Random isotopes in a harmonic dimerized chain: the zero-point energy

Atoms of mass 1 on the infinite dimerized chain (odd and even bonds alternate) have one displacement x each. A site has 1 odd bond and 1 even bond. A bond costs ½K(x_i − x_j)², with K = 1 (odd) and 2 (even), and each site has a tether 2x². Independently, with probability 1/4, each atom has its mass multiplied by 4.
Bound the quantum ground-state energy per atom, e, with ħ = 1.

Bounds and ranges, including those in percent, are rounded outwards (lower ends down, upper ends up). Gaps and other percentages come from the printed bounds.

Let ξ = 1 or 1/4 be the factor on an atom's inverse mass, so that ξ_k = ⟨ξᵏ⟩ = 13/16, 49/64, 193/256, 769/1024, 3073/4096. With D the force-constant matrix in mass-weighted coordinates, e = ½ tr √D per atom. This is 1.305228 to 1.305229 if every ξ = 1, and 0.652614 to 0.652615 if every ξ = 1/4. It is jointly concave in the ξ's and, as a trace norm, jointly convex in their square roots. By Jensen's inequality, the uniform crystal with ξ = 13/16 gives e ≤ 1.1766, and that with ξ = 49/64 = ⟨√ξ⟩² gives e ≥ 1.1420. The latter is also the energy of two pure domains, up to rounding.

At most μ₀ = 1 mode per atom can have ω > 0. The moments μ_k = tr Dᵏ per atom are sums over closed walks on the atoms. Staying has the weight 7/m, and stepping along a bond −K/m. Using one atom j times brings a factor ξ_j:
μ₁ = 7ξ₁ = 91/16
μ₂ = 49ξ₂ + 5ξ₁² = 10449/256
μ₃ = 343ξ₃ + 105ξ₁ξ₂ = 331681/1024
μ₄ = 2401ξ₄ + 980ξ₁ξ₃ + 507ξ₂² + 16ξ₁²ξ₂ = 11094727/4096
μ₅ = 16807ξ₅ + 8575ξ₁ξ₄ + 9170ξ₂ξ₃ + 280ξ₁²ξ₃ + 280ξ₁ξ₂² ≈ 23407.27

Now 2e sums ω over the modes, and μ_k sums ω²ᵏ. By Hölder's inequality, e ≤ ½√(μ₀μ₁) ≤ 1.1925 and e ≥ ½√(μ₁³/μ₂) ≥ 1.0615. Polynomials that are nonnegative for ω ≥ 0 and have no odd power beyond ω, summed over the modes, do better:
(ω − 1.5)²(ω − 3)²(ω² + 9ω + 24.75) = ω⁶ − 27ω⁴ + 379.6875ω² − 820.125ω + 501.1875 ≥ 0, so 1640.25e ≤ 501.1875μ₀ + 379.6875μ₁ − 27μ₂ + μ₃, or e ≤ 1.1478.
ω(ω − 2)²(ω − 3)²(31ω³ + 310ω² + 1111ω + 1500) = 31ω⁸ − 842ω⁶ + 8623ω⁴ − 50004ω² + 54000ω ≥ 0, so 108000e ≥ 50004μ₁ − 8623μ₂ + 842μ₃ − 31μ₄, or e ≥ 1.1222.

Such polynomials with n double roots need the moments up to μ_2n, and the best roots are Gauss nodes. The moments are exact, from an expansion in the fluctuations of ξ with the listed number of terms.
n | μ_2n/μ_(2n−1) | terms | e ≥ | e ≤ | gap/upper bound | seconds from n − 1 to n
2 | 8.36 | 106 | 1.1227 | 1.1471 | 2.1% | 0.003
3 | 8.84 | 290 | 1.1388 | 1.1430 | 0.37% | 0.003
4 | 9.09 | 726 | 1.14220 | 1.14268 | 0.042% | 0.005
5 | 9.25 | 1664 | 1.142514 | 1.142648 | 0.012% | 0.008
6 | 9.35 | 3712 | 1.142606 | 1.142639 | 0.0029% | 0.01
7 | 9.42 | 7960 | 1.142630 | 1.142637 | 0.00061% | 0.03
In all, 1.142630 ≤ e ≤ 1.142637.

The random mixture lies 0.048% to 0.050% above two pure domains, so zero-point motion strictly favours demixing. At other probabilities, with n = 14:
probability | μ₁ | μ₂ | e ≥ | e ≤ | excess over domains
0.1 | 6.475 | 48.684375 | 1.240237 | 1.240238 | 0.021% to 0.022%
0.5 | 4.375 | 27.984375 | 0.979668 | 0.979669 | 0.076% to 0.077%
0.75 | 3.0625 | 15.504 | 0.816327 | 0.816328 | 0.068% to 0.069%
0.9 | 2.275 | 8.184375 | 0.718143 | 0.718144 | 0.037% to 0.038%